The head of the 1 ← 0 band of ⁷⁵As¹⁹F

For the ³Σ⁻ state of ⁷⁵As¹⁹F, with electron spin ignored, let ρ = r/(1.748 Å) > 0 be the scaled bond length and z = 1 − 1/ρ. At rotational quantum number J, in cm⁻¹,

H_J = 0.364(−d²/dρ² + J(J + 1)/ρ²) + V, V = 331400z² − 392000z³ − 61000z⁴ − 785000z⁵ + 8500000z⁶.

The constant B = 0.364 belongs to the reduced mass 15.155 u. V was fitted to CCSD(T)/def2-TZVPP energies from 1.56 to 2.08 Å (rms error 2 cm⁻¹ about its unrounded minimum) and made to keep a single well outside that range; the rounded numbers define H_J.

Its eigenvalues are E(v, J), v = 0, 1, …. The R branch has lines R(J) = E(1, J + 1) − E(0, J). Find a J at which they stop rising and turn back, and prove it. All claims are about this model, not about experiment.

Bounds, including derived ones, are rounded outwards (lower ones down, upper ones up). Widths come from the rounded bounds, not all of which are printed.

An uncertified grid solution has rotational constants B₀ = 0.362746 and B₁ = 0.360236. With m = J + 1 the lines are then near 687.83 + 0.722982m − 0.00251m², highest at J ≈ 143.0. The centrifugal term −4Dm³, with D = 0.364²/331400 = 4.00×10⁻⁷, moves this to 127.3, and the grid's own lines peak at J = 126. A proof needs opposite signs for

R(126) − R(125) = E(1, 127) − E(1, 126) − E(0, 126) + E(0, 125),
R(127) − R(126) = E(1, 128) − E(1, 127) − E(0, 127) + E(0, 126).

Upper bounds alone decide neither. Sharp lower bounds up to v = 1 need a rough one on v = 2. Sturm's theorem gives V ≥ 242000(z + 0.004)² − 15 on z < 1. This Kratzer potential has the exact levels 242000·1.004²·(1 − g/n²) − 15, with g = 242000/0.364 = 664835.165 and n = v + ½ + √(g + (J + ½)²). Hence E(2, 125) ≥ 7068 (n = 827.476009), E(2, 126) ≥ 7155.4 (n = 827.628726), E(2, 127) ≥ 7243.4 (n = 827.782627) and E(2, 128) ≥ 7332.1 (n = 827.937711).

At J = 127, the 2 functions ρ^(930.6 + k) exp(−910ρ), k = 0, 1, have Ritz values θ = 6137.32, 6784.43, rounded up. The residuals (H − θᵢ)φᵢ of the Ritz vectors have the Gram matrix

G ≈ [136.1, −19.15; −19.15, 520.6].

The distances to 7243.4 are d = 1106, 459.0. Lehmann's lower bounds are the eigenvalues of the matrix form of Temple's formula,

θᵢδᵢⱼ − Gᵢⱼ/√(dᵢdⱼ) ≈ [6137.19, 0.03; 0.03, 6783.29],

namely E(0, 127) ≥ 6137.19 and E(1, 127) ≥ 6783.28.

The table's first two rows take their upper bounds from ρ^930.6 to ρ^931.6, times exp(−910ρ), and each later row adds one power at either end. Widths of enclosures are relative to 2B = 0.728, the spacing of lines near the band's origin. Bounds that are not printed are kept to 7 decimals. Lehmann's times leave out optimizing the Kratzer potential and the exponents.

lower bounds | width of E(0, 127) | width of E(1, 127) | R(126) − R(125) | R(127) − R(126) | time
Kratzer | 5730% | 15600% | [−156, 156] | [−156, 156] | 200 ms
Lehmann, 2 functions | 18% | 158% | [−1.3, 1.3] | [−1.3, 1.4] | 20 ms
Lehmann, 4 functions | 0.18% | 154% | [−1.2, 1.2] | [−1.2, 1.2] | 20 ms
Lehmann, 6 functions | 0.0092% | 0.15% | [0.0050, 0.0074] | [−0.0014, 0.0011] | 30 ms
Lehmann, 8 functions | 2.7×10⁻⁵% | 0.0020% | [0.006215, 0.006240] | [−0.000172, −0.000136] | 30 ms
Lehmann, 10 functions | 1.4×10⁻⁵% | 0.00011% | [0.0062285, 0.0062303] | [−0.0001531, −0.0001513] | 40 ms
Lehmann, 12 functions | 1.4×10⁻⁵% | 1.4×10⁻⁵% | [0.0062291, 0.0062295] | [−0.0001523, −0.0001519] | 50 ms

Both signs are first decided with 8 functions. The last row gives

J | E(0, J) | E(1, J + 1) | R(J)
125 | [5960.2083379, 5960.2083380] | [6695.9493961, 6695.9493962] | [735.7410581, 735.7410583]
126 | [6048.4017395, 6048.4017396] | [6784.1490270, 6784.1490271] | [735.7472874, 735.7472876]
127 | [6137.2430644, 6137.2430645] | [6872.9901998, 6872.9901999] | [735.7471353, 735.7471355]

So the R branch of ⁷⁵As¹⁹F turns back at J = 126, about 47.9 cm⁻¹ above the band's origin. The rigid estimate 143.0 is 17 lines too late, and the corrected one, 127.3, is 1 line too late.

Gaps and ratios use the printed bounds unless stated. Intermediate decimals and uncertified values are each rounded from full precision.